Anticommutation bounds for the Kitaev model in a field on a singly bridged pair of triangles

With Pauli matrices X, Y, Z on 6 sites, H is the sum of
−2XᵢXⱼ on i–j = 1–2, 3–4, 5–6
−3YᵢYⱼ on i–j = 1–3, 4–6
−ZᵢZⱼ on i–j = 2–3, 4–5
−Zᵢ on every site
Bound its lowest eigenvalue E₀.

Bounds, including those on the stars' eigenvalues, are rounded outwards (lower ones down, upper ones up). Percentages come from the printed bounds.

The 13 terms alone give E₀ ≥ −3×2 − 2×3 − 8×1 = −20. If strings P anticommute in pairs, (Σ cP)² = Σ c². Split H into such groups, and add up their minima:
  −2X₁X₂ − 3Y₁Y₃ − Z₁ ≥ −√14
  −2X₃X₄ − 3Y₄Y₆ − Z₄ ≥ −√14
  −2X₅X₆ − Z₅ ≥ −√5
  the 5 terms left, one by one, ≥ −5
So E₀ ≥ −2×√14 − √5 − 5×1 ≥ −14.720.

Halving some terms between two groups does better:
  −X₁X₂ − 1.5Y₁Y₃ − Z₂Z₃ ≥ −√4.25
  −X₁X₂ − Z₂ ≥ −√2
  −X₃X₄ − 1.5Y₁Y₃ − Z₃ ≥ −√4.25
  −X₃X₄ − 1.5Y₄Y₆ − Z₄ ≥ −√4.25
  −X₅X₆ − 1.5Y₄Y₆ − Z₆ ≥ −√4.25
  −X₅X₆ − Z₄Z₅ ≥ −√2
  −Z₁ ≥ −1
  −Z₅ ≥ −1
So E₀ ≥ −4×√4.25 − 2×√2 − 2×1 ≥ −13.075.

Or split H into stars, each with the field on a site and half of each of its bonds. Their lowest eigenvalues are at least −2.062 for {1,6}, −1.803 for {2,5} and −2.346 for {3,4}, so E₀ ≥ −12.422.

From above, take a stabilizer state with Z₁ = Z₂ = Z₃ = Z₅ = Y₄Y₆ = +1. Then Z₂Z₃ = Z₂·Z₃ = +1. The other 7 terms average 0, as each anticommutes with one of these (X₁X₂ with Z₁, X₃X₄ with Z₃, X₅X₆ with Z₅, Y₁Y₃ with Z₁, Z₄Z₅ with Y₄Y₆, Z₄ with Y₄Y₆, Z₆ with Y₄Y₆). So E₀ ≤ −3 − 5×1 = −8.

Diagonalization certifies −11.71496 ≤ E₀ ≤ −11.71495. Relative to that upper bound, the groups are 12% off, the stars 6.0% and the stabilizer state 32%. A moment bound minimizes ⟨H⟩ requiring only ⟨O†O⟩ ≥ 0, for O in the span of 1 and:
  the 18 single Paulis (30 moments after symmetry): E₀ ≥ −14.364, 23% off
  the 13 terms, knowing only which anticommute (Lovász): E₀ ≥ −12.081, 3.1% off
  the terms, with their true products (36 moments): E₀ ≥ −12.028, 2.7% off
  + all strings on a site or bond (229 moments): E₀ ≥ −11.7168, 0.016% off
  + products of touching terms (257 moments): E₀ ≥ −11.71516, 0.0018% off
  + products of any two terms (344 moments, 0.3 s): E₀ ≥ −11.71496, <0.001% off

Uncertified means of each type of term:
term | Lovász | last relaxation | a ground state
XX | 0.497 | 0.407 | 0.407
YY | 0.614 | 0.602 | 0.602
ZZ | 0.614 | 0.602 | 0.602
Z | 0.699 | 0.743 | 0.743